When does the well (6 + r³)e^(−r) first bind in the s wave? Pointwise and averaged bounds

Take H = −∇² − g v(r) (ħ = 1, mass ½) in the continuum in three dimensions, with v(r) = (6 + r³)e^(−r). Bound states with ℓ = 0 appear at g = g₁, g₂, …. Write the radial function at zero energy as f/r, and bound g₁ by iterating from f₀ = 1 − e^(−r). Compare the start 1 − e^(−2r), and the case of v multiplied by e^(−r).

Bounds are rounded outwards (lower ones down, upper ones up), and Temple's parameter ρ is rounded down. Errors and gaps come from the printed numbers.

Let h = Gf be the bounded solution of −h″ = v f with h(0) = 0. G has a positive kernel and eigenvalues 1/gⱼ, so g₁ lies between the extremes of f/Gf for any positive f (Collatz–Wielandt). Put fₙ₊₁ = Gfₙ.

v f₀ = (6 + r³)e^(−r) − (6 + r³)e^(−2r)
f₁ = 111/4 − (30 + 18r + 6r² + r³)e^(−r) + (9/4 + 9r/8 + 3r²/4 + r³/4)e^(−2r)
f₀/f₁ has its minimum 1/(111/4) = 4/111 ≈ 0.036036 at r = ∞, and has its maximum, from the slopes, 1/(69/8) = 8/69 ≈ 0.11594 at r = 0.
v f₁ = (333/2 + 111r³/4)e^(−r) − (180 + 108r + 36r² + 36r³ + 18r⁴ + 6r⁵ + r⁶)e^(−2r) + (27/2 + 27r/4 + 9r²/2 + 15r³/4 + 9r⁴/8 + 3r⁵/4 + r⁶/4)e^(−3r)
f₂ = 7419941/11664 − (1665/2 + 999r/2 + 333r²/2 + 111r³/4)e^(−r) + (3195/16 + 459r/2 + 1197r²/8 + 129r³/2 + 141r⁴/8 + 3r⁵ + r⁶/4)e^(−2r) − (2426/729 + 137r/36 + 517r²/162 + 583r³/324 + 49r⁴/72 + 7r⁵/36 + r⁶/36)e^(−3r)
f₁/f₂ has its minimum (111/4)/(7419941/11664) = 323676/7419941 ≈ 0.043622 at r = ∞, and has its maximum, from the slopes, (69/8)/(329125/1944) = 16767/329125 ≈ 0.050944 at r = 0. Then f₃ and f₄ are found in the same way, but not written out.

G is symmetric, so aᵢ₊ⱼ = ∫₀^∞ v fᵢ fⱼ dr depends only on i + j, and each aₖ/aₖ₊₁ is a Rayleigh quotient above g₁.
a₀ = 6 + 6 − 6 − 3/4 + 2 + 2/27 = 791/108 ≈ 7.324074
a₁ = 151279903/995328 ≈ 151.9900, a₀/a₁ = 7289856/151279903 ≈ 0.04818787
a₂ ≈ 3323.2067, a₁/a₂ ≈ 0.04573595
a₃ ≈ 73199.959, a₂/a₃ ≈ 0.04539902
a₄ ≈ 1614114.9, a₃/a₄ ≈ 0.04534991

Temple's inequality needs a number ρ ≤ g₂. Here Tr G = ∫ r v dr = 30, so g₁ ≤ a₁/a₂ ≤ 0.04574 gives g₂ ≥ 1/(30 − 1/0.04574) ≥ 0.122. With ρ = 0.122, g₁ ≥ (ρaₖ₊₁ − aₖ)/(ρaₖ₊₂ − aₖ₊₁) if the numerator is positive, and k = 0 gives about 11.2187/253.441. The row for fₙ gives the extremes of fₙ₋₁/fₙ, and then Temple's lower and Rayleigh's upper bound from the unrounded moments up to a₂ₙ, each pair with its relative gap.

iterate | least ratio | greatest | gap/g₁ | Temple | Rayleigh | gap/g₁
f₁ | 0.0360 | 0.1160 | 176% | 0.0442 | 0.04574 | 3.4%
f₂ | 0.0436 | 0.0510 | 16% | 0.045320 | 0.0453500 | 0.066%
f₃ | 0.04505 | 0.04604 | 2.2% | 0.04534079 | 0.04534146 | 0.0015%
f₄ | 0.045295 | 0.045439 | 0.32% | 0.045341242 | 0.0453412581 | 0.000036%

A validated node count gives 0.0453412534 < g₁ < 0.0453412536, and g₂ ≈ 0.2980. Measured from the middle of that interval, the last step divided the least ratio's error by 6.3 and Rayleigh's by 45. Knowing g₂ ≥ 0.298 would raise Temple's bound at f₂ to 0.04534108, and cut its error from 0.047% to 0.00038%.

Starting instead from f₀ = 1 − e^(−2r):
v f₀ = (6 + r³)e^(−r) − (6 + r³)e^(−3r)
f₁ = 2368/81 − (30 + 18r + 6r² + r³)e^(−r) + (62/81 + 2r/9 + 2r²/9 + r³/9)e^(−3r)
f₀/f₁ has its minimum 1/(2368/81) = 81/2368 ≈ 0.034206 at r = ∞, and has its maximum, from the slopes, 2/(268/27) = 27/134 ≈ 0.20149 at r = 0.
v f₁ = (4736/27 + 2368r³/81)e^(−r) − (180 + 108r + 36r² + 36r³ + 18r⁴ + 6r⁵ + r⁶)e^(−2r) + (124/27 + 4r/3 + 4r²/3 + 116r³/81 + 2r⁴/9 + 2r⁵/9 + r⁶/9)e^(−4r)
f₂ = 24985235/36864 − (23680/27 + 4736r/9 + 4736r²/27 + 2368r³/81)e^(−r) + (3195/16 + 459r/2 + 1197r²/8 + 129r³/2 + 141r⁴/8 + 3r⁵ + r⁶/4)e^(−2r) − (46265/110592 + 1613r/4608 + 4835r²/13824 + 287r³/1296 + 101r⁴/1152 + 5r⁵/144 + r⁶/144)e^(−4r)
f₁/f₂ has its minimum (2368/81)/(24985235/36864) = 9699328/224867115 ≈ 0.043134 at r = ∞, and has its maximum, from the slopes, (268/27)/(1679737/9216) = 274432/5039211 ≈ 0.054459 at r = 0.
a₀ = 6 + 6 − 4 − 4/27 + 6/5 + 6/625 = 152912/16875 ≈ 9.061452
a₁ = 65380297/373248 ≈ 175.1658, a₀/a₁ ≈ 0.05173070
a₂ ≈ 3796.7373, a₁/a₂ ≈ 0.04613588
So a₁/a₂ gives g₁ ≤ 0.04614, an error of 1.8% instead of 0.88%, and f₁/f₂ lies between 0.0431 and 0.0545, a gap of 25% instead of 16%.

For v multiplied by e^(−r), from f₀ = 1 − e^(−r):
v f₀ = (6 + r³)e^(−2r) − (6 + r³)e^(−3r)
f₁ = 481/324 − (9/4 + 9r/8 + 3r²/4 + r³/4)e^(−2r) + (62/81 + 2r/9 + 2r²/9 + r³/9)e^(−3r)
f₀/f₁ has an interior minimum just above 0.6556 at r ≈ 1.7, and has its maximum, from the slopes, 1/(281/216) = 216/281 ≈ 0.76868 at r = 0. Then f₂ is found in the same way, but not written out.
a₀ = 3 + 3/8 − 4 − 4/27 + 3/2 + 3/128 = 2593/3456 ≈ 0.7502894
a₁ ≈ 1.1296826, a₀/a₁ ≈ 0.6641594
a₂ ≈ 1.7015162, a₁/a₂ ≈ 0.6639270
a₃ ≈ 2.5629367, a₂/a₃ ≈ 0.6638932
a₄ ≈ 3.8605004, a₃/a₄ ≈ 0.6638872
Tr G = 9/4 = 2.25 and g₁ ≤ a₁/a₂ ≤ 0.664 allow ρ = 1.34. Temple's quotient at f₂ is about 1.73281901/2.61013375, so the moments give 0.6638813 ≤ g₁ ≤ 0.6638872, while f₁/f₂ lies between 0.6622 and 0.6716. These gaps are 0.00089% and 1.4% of the node count's g₁ ≈ 0.663886.